Proving the ground-state spin of an eight-site piece of the triangular lattice as a hopping varies

The sites, with one orbital each, lie on a triangular grid:

 1   2       3
   4   5   6   7
             8

The 11 nearest-neighbour bonds are 1–2, 4–5–6–7–8, 1–4, 2–4, 2–5, 3–6, 3–7 and 6–8. The Hamiltonian is H = −t Σ hᵢⱼ + U Σ nᵢ↑nᵢ↓, where hᵢⱼ = Σσ (c†ᵢσ cⱼσ + h.c.) hops along a bond. Here t = −1 and U = 4, so energies are in units of |t|.

Let H(λ) be this Hamiltonian with the hopping on 3–6 and 6–8 multiplied by λ. E(S) is the finite model's lowest energy with 10 electrons and total spin S. Which spin is lowest at each point of 1 ≤ λ ≤ 2.4?

Lower bounds are rounded down, intervals where the spin is proved are rounded inwards, and those that contain a crossing outwards. Percentages come from the printed intervals.

Values on a grid prove nothing in between, but each E is a minimum of functions linear in λ, and so is concave. It therefore lies above the chord through any two lower bounds, between their points, and below the straight line ⟨H(λ)⟩ of any one trial state, whose slope is that state's hopping energy on the scaled bonds per unit λ. The lower bounds below come from verified Cholesky factorizations (the numbers of multiplets are 1176 for S = 0 and 1512 for S = 1; 7.5 s in all), and the lines from the lowest state at each point, rounded upwards.

λ | E(0) ≥ | line above E(0) | E(1) ≥ | line above E(1) | other spins ≥
1 | −0.0790 | 1.5977 − 1.6765λ | −0.1064 | 1.4867 − 1.593λ | 2.2054
1.25 | −0.5097 | 1.6998 − 1.7675λ | −0.5199 | 1.6194 − 1.7114λ | 1.7958
1.4 | −0.7787 | 1.7671 − 1.8183λ | −0.7814 | 1.702 − 1.7737λ | 1.5363
1.5 | −0.9622 | 1.8146 − 1.8511λ | −0.9607 | 1.7584 − 1.8126λ | 1.3581
1.7 | −1.3388 | 1.9157 − 1.9143λ | −1.3307 | 1.8751 − 1.8856λ | 0.9905
2 | −1.9267 | 2.0819 − 2.0042λ | −1.9116 | 2.0599 − 1.9857λ | 0.4131
2.4 | −2.7510 | 2.3265 − 2.1155λ | −2.7303 | 2.3223 − 2.1052λ | −0.4009

The lines above E(0) from λ = 2 and 2.4 meet at λ ≈ 2.1977, at a height of −2.3227. The nearest rival chord, under E(1), is at −2.3162 there and clears both ends too, so S = 0 on that whole interval. Between λ = 1.4 and 1.5, the chord under E(0) minus the line 1.702 − 1.7737λ above E(1) goes from 0.00248 to −0.00365, which gives S = 1 from 1.4 up to 1.44. Between λ = 1.5 and 1.4, the chord under E(1) minus the line 1.8146 − 1.8511λ above E(0) goes from 0.00135 to −0.00446, which gives S = 0 from 1.5 down to 1.48. The points were chosen one at a time, each near the middle of a long stretch that was still open. Using every interval's chords and the lines from its two ends, they decide this much:

point added | proved | share of the range left open
1 and 2.4 | S = 1 on (1, 1.08); S = 0 on (2.32, 2.4) | 89%
2 | S = 1 on (1, 1.1); S = 0 on (1.93, 2.4) | 59%
1.5 | S = 1 on (1, 1.15); S = 0 on (1.5, 1.52) and (1.86, 2.4) | 49%
1.4 | S = 1 on (1, 1.17) and (1.3, 1.44); S = 0 on (1.48, 1.52) and (1.86, 2.4) | 36%
1.7 | S = 1 on (1, 1.17) and (1.3, 1.44); S = 0 on (1.48, 2.4) | 12%
1.25 | S = 1 on (1, 1.44); S = 0 on (1.48, 2.4) | 2.9%

The triplet and the singlet cross somewhere in 1.44 ≤ λ ≤ 1.48. At λ = 1.5 their lines' slopes are −1.8126 and −1.8511, so raising λ favours the singlet.